TM gap above band 6 of a rectangular photonic crystal of square rods, with plane group p2gg

Light in the plane of an infinite crystal obeys −∇²E = (2πν)² εE, for the field perpendicular to the plane, where ν is 1 over the vacuum wavelength. The cell is spanned by perpendicular vectors of lengths 1 and 1.5. With centres in fractional coordinates, ε = 9 in squares of side 0.14 (parallel to the axes) centred at (0, 0) and (1/2, 1/2); ε = 9 in squares of side 0.2 (parallel to the axes) centred at (0.15, 1/4), (0.35, 3/4), (0.65, 1/4) and (0.85, 3/4); and ε = 1 elsewhere. Bound max ν₆(k) and min ν₇(k) over the Brillouin zone.

Bounds, including that on |k|, are rounded outwards (lower ones down, upper ones up). So are the percentages that bound gap/midgap, which come from the printed bounds on ν.

Wave vectors are listed in the reciprocal basis, so exp(2πi G·r) is periodic for integers G = (h, j), and |G|² = h² + (4/9)j². The squares fill f = 2×0.14²/1.5 ≈ 0.02613 and 4×0.2²/1.5 ≈ 0.10667 of the cell. So ε has mean 2.062 and Fourier coefficients 8 × Σ f F S, where F is the product of sin x/x at x = π × side × each Cartesian component of G, and S is the mean of exp(−2πi G·r) over the centres. These are the first few, with each entry calculated from unrounded values:

G | G² | F | S | coefficient
(0, 1) | 4/9 | 0.986, 0.971 | 0, 0 | 0
(1, 0) | 1 | 0.968, 0.935 | 0, 0 | 0
(1, 1) | 13/9 | 0.954, 0.908 | 1, 0 | 0.200
(0, 2) | 16/9 | 0.944, 0.887 | 1, −1 | −0.560
(1, 2) | 25/9 | 0.914, 0.830 | 0, 0 | 0
(2, 0) | 4 | 0.876, 0.757 | 1, −0.309 | −0.016
(0, 3) | 4 | 0.876, 0.757 | 0, 0 | 0

Write [g] for a function's matrix in the kept plane waves. Ritz's method, with [ε], gives upper bounds. By Cauchy–Schwarz, multiplication by a positive g is at least the operator that is [1/g]⁻¹ on those waves and 0 on the rest. Apply that to g = c − ε, with a constant c > 9. The omitted waves then decouple and see ε = c. So replacing [ε] by c − [1/g]⁻¹ gives lower bounds, so long as each omitted wave has |k + G|² ≥ cν².

Symmetry and time reversal leave 1/4 of the zone, a quadrilateral with corners Γ = (0, 0), Y = (0, 1/2), X = (1/2, 0) and S = (1/2, 1/2). There |k| ≤ 0.601, so c = (least omitted |G| − 0.601)²/0.91², rounded down, serves up to ν = 0.91. Where a coarse search puts the edges:

waves | next G² | c | ν₆ at Γ | ν₇ at Γ | time
15 | 4 | 2.36 | ≤ 0.761, no lower bound | ≤ 0.884, no lower bound | 4 ms
47 | 97/9 | 8.68 | ≤ 0.704, no lower bound | ≤ 0.847, no lower bound | 7 ms
133 | 256/9 | 27 | [0.666, 0.683] | [0.814, 0.828] | 40 ms
349 | 676/9 | 78.5 | [0.6772, 0.6804] | [0.8233, 0.8263] | 0.4 s

With 349 waves, the symmetry points and corners have:

k | vacuum ν² | ν₆ | ν₇
Γ | 0, 4/9 (×2), 1 (×2), 13/9 (×4) | [0.677, 0.681] | [0.823, 0.827]
Y | 1/9 (×2), 1 (×2), 10/9 (×4) | [0.622, 0.625] | [0.851, 0.855]
X | 1/4 (×2), 25/36 (×4), 73/36 (×4) | [0.612, 0.616] | [0.854, 0.857]
S | 13/36 (×4), 5/4 (×4) | [0.644, 0.648] | [0.841, 0.844]

The quadratic form is convex in k. So on a triangle, the top Ritz value in the centre's six lowest states is greatest at a corner, and bounds ν₆ from above. Five triangles give ν₆ ≤ 0.7014:

corners | its ν there
Γ, Y, (1/4, 1/4) | 0.7014, 0.6477, 0.6712
Γ, (1/4, 0), (1/4, 1/4) | 0.6936, 0.6725, 0.6691
(1/4, 0), X, (1/4, 1/4) | 0.6716, 0.6324, 0.6773
(1/4, 1/4), Y, S | 0.6704, 0.6475, 0.6779
(1/4, 1/4), X, S | 0.6756, 0.6364, 0.6800

For ν₇, take the lower-bound form, replace it by its tangent in k at the centre, and add a large penalty, of rank six, on its own six lowest states there. The least eigenvalue is then at most ν₇², and concave in k, so it's least at a corner. Five triangles give ν₇ ≥ 0.7962:

corners | its ν there
Γ, Y, (1/4, 1/4) | 0.8035, 0.8288, 0.8179
Γ, (1/4, 0), (1/4, 1/4) | 0.7992, 0.8300, 0.8282
(1/4, 0), X, (1/4, 1/4) | 0.8309, 0.8339, 0.8284
(1/4, 1/4), Y, S | 0.8308, 0.8037, 0.7962
(1/4, 1/4), X, S | 0.8235, 0.8312, 0.8122

Now bisect the worst cell repeatedly, each half keeping its parent's bound if that is better.

triangles | max ν₆ ≤ | min ν₇ ≥ | gap/midgap ≥ | time
2 + 2 | 0.7372 | 0.7418 | 0.6% | 0.2 s
5 + 5 | 0.7014 | 0.7962 | 12.6% | 0.6 s
20 + 20 | 0.6805 | 0.8212 | 18.7% | 2.4 s
20 + 80 | 0.6805 | 0.8233 | 18.9% | 8.3 s

So 0.6805 < ν < 0.8233 has no TM mode. Conversely ν₆ ≥ 0.6772 at Γ and ν₇ ≤ 0.8263 there too, which encloses both edges and limits the ratio to 19.9%. Before rounding, the cutoff's uncertainty in those two levels makes up nearly all of the enclosures' combined width. Those two Ritz states hold 85% and 44% of their electric energy where ε = 9.

TE modes fill this gap: band 3 runs from below 0.55 at S to above 0.835 at Y.

With 147 waves and other sizes:

side | max ν₆ | min ν₇
0.11, 0.17 | [0.732, 0.764] | [0.867, 0.890]
0.13, 0.19 | [0.682, 0.707] | [0.827, 0.849]
0.15, 0.21 | [0.640, 0.660] | [0.786, 0.808]
0.17, 0.23 | [0.604, 0.621] | [0.744, 0.766]

Raising ε anywhere lowers every frequency, so 0.707 < ν < 0.786 stays free of TM modes even if each side errs independently by up to 0.01.